Two qubits with XX coupling, and two modes with transverse coupling

With Pauli matrices X, Y, Z and untruncated oscillators a and b, in units of a's quantum,
H = 1.5(Z₁ + Z₂) + 0.5X₁X₂ + a†a + 1.5b†b + 0.6(X₁ + X₂)(a + a†) + 0.3X₁(b + b†).
Bound the ground energy E from below, by sums of squares and by constraints on the ground state's moments.

Bounds are rounded outwards (lower ones down, upper ones up). Gaps and percentages come from the printed numbers, unless stated otherwise.

H is real and commutes with Z₁Z₂(−1)^(a†a + b†b). A Ritz state with up to 10 quanta gives E ≤ −3.22999157, which is S ≈ 0.189 below the uncoupled level at −3.041. Dropping the squares A†A with A = 0.6(X₁ + X₂) + a and 1.5A†A with A = 0.2X₁ + b leaves −0.78 + 1.5(Z₁ + Z₂) − 0.22X₁X₂, so E ≥ −3.7881, a gap of 3.0 S.

Any other squares A†A may be dropped too, if what remains acts on the qubits alone. Letting A combine a, a†, b, b† and qubit operators of the same symmetry gives −3.2342, closing 99% of that gap. Further terms in A, the best pair first, with the runners-up in brackets:
Z₁a and Z₁a†: −3.2318, 99.7% closed (in their place, the pair with X₁X₂a would reach about −3.2318 and that with Z₁Z₂a −3.2319).

Pruned and rounded, such a certificate is H = R + Σ Qᵢⱼvᵢ†vⱼ, with Q positive semidefinite and given by its lower triangle:
v = (X₁, iY₁, X₂, iY₂, a, a†, b, b†),
Q = [0.857; −0.75, 0.698; 0.25, −0.105, 0.836; −0.108, 0, −0.75, 0.707; 0.377, −0.2, 0.376, −0.202, 0.865; 0.223, −0.2, 0.224, −0.202, 0, 0.135; 0.204, −0.094, −0.004, 0.007, −0.028, −0.006, 1.486; 0.096, −0.094, 0.004, 0.007, 0.006, 0.028, 0, 0.014].
Expanding reproduces H's terms with oscillators, for example:
X₁a: 0.377 + 0.223 = 0.6
X₂a: 0.376 + 0.224 = 0.6
X₁b: 0.204 + 0.096 = 0.3
a†a: 0.865 + 0.135 = 1
b†b: 1.486 + 0.014 = 1.5
iY₁a: 0.2 − 0.2 = 0
iY₂a: 0.202 − 0.202 = 0
iY₁b: 0.094 − 0.094 = 0
X₂b: −0.004 + 0.004 = 0
iY₂b: −0.007 + 0.007 = 0
What remains is R = −3.247, so E ≥ −3.247. This short version closes 97% of the first gap.

Allowing every A that is linear in the oscillators is the same as minimizing ⟨H⟩ over moments of degree 2 with all ⟨A†A⟩ ≥ 0, and gives −3.230071. An eigenstate also has ⟨[H, O]⟩ = 0, which that optimum violates. Of the most violated cases, these four gain most, with shares from unrounded bounds:
[H, X₁X₂b²] = −0.6X₂b − 3X₁X₂b² + 3i(X₁Y₂b² + Y₁X₂b²) has the mean 0.0024. Imposed alone, it closes under 1% of what is left.
[H, X₁X₂a²] = −1.2(X₁a + X₂a) − 2X₁X₂a² + 3i(X₁Y₂a² + Y₁X₂a²) has the mean −0.0018. Imposed alone, it closes under 1% of what is left.
[H, X₂a] = −0.6 − 0.6X₁X₂ − X₂a + 3iY₂a has the mean 6.1e-4. Imposed alone, it closes under 1% of what is left.
[H, Z₁X₂a] = −0.6Z₁ − 0.6iY₁X₂ − iY₁a − Z₁X₂a + 3iZ₁Y₂a − 1.2i(Y₁X₂a² + Y₁X₂a†a) − 0.6i(Y₁X₂ab + Y₁X₂b†a) has the mean 4.3e-4. Imposed alone, it closes under 1% of what is left.
A ground state has ⟨O†[H, O]⟩ ≥ 0 as well, since O cannot lower its energy. The cases that limit the fourth moments are
O = a²: ⟨1.2(X₁a†²a + X₂a†²a) + 2a†²a²⟩ ≤ 0.
O = ab: ⟨0.3X₁a†b†a + 0.6(X₁a†b†b + X₂a†b†b) + 2.5a†b†ab⟩ ≤ 0.
O = b²: ⟨0.6X₁b†²b + 3b†²b²⟩ ≤ 0.

In the table O runs over the products whose commutator fits the degree, and ⟨Oᵢ†[H, Oⱼ]⟩ is a positive matrix.
constraints | moments | lower bound | gap/S | time
degree 2: squares | 65 | −3.230071 | 4.2e-4 | 10 ms
and [H, O] | 65 | −3.230020 | 1.5e-4 | 20 ms
and O†[H, O] | 65 | −3.230019 | 1.5e-4 | 40 ms
degree 4: squares alone | 291 | −3.230071 | 4.2e-4 | 0.2 s
and O†[H, O] for O = a², ab, b² | 291 | −3.230008 | 8.7e-5 | 0.2 s
and [H, O] | 291 | −3.2299969 | 2.8e-5 | 0.2 s
and O†[H, O] | 291 | −3.22999158* | 5.3e-8 | 0.7 s
*Proved, but the solver was too inaccurate to tell whether these constraints give more.
Squares of degree 4 alone gain nothing, as their quartic terms cannot cancel. The solver's residuals are bounded with the ground state's ‖aᵏψ‖ ≤ 1.2ᵏ and ‖bᵏψ‖ ≤ 0.2ᵏ, which follow from taking those powers for O. Maximizing ⟨H⟩ under the last row's constraints gives E ≤ −3.2299915 with no trial state.

With ⟨H⟩ held below the Ritz bound, the sixth row encloses these moments of the equal mixture of ground states:
moment | first row's optimum (uncertified) | proved
⟨Z₁⟩ | −0.938 | [−0.9377, −0.9376]
⟨Z₂⟩ | −0.948 | [−0.9484, −0.9483]
⟨X₁X₂⟩ | −0.041 | [−0.0409, −0.0407]
⟨X₁a⟩ | −0.184 | [−0.1841, −0.1840]
⟨X₂a⟩ | −0.180 | [−0.1795, −0.1794]
⟨X₁b⟩ | −0.076 | [−0.0760, −0.0759]
⟨a²⟩ | 0.218 | [0.2180, 0.2181]
⟨a†a⟩ | 0.092 | [0.0913, 0.0915]
⟨b†b⟩ | 0.007 | [0.0065, 0.0066]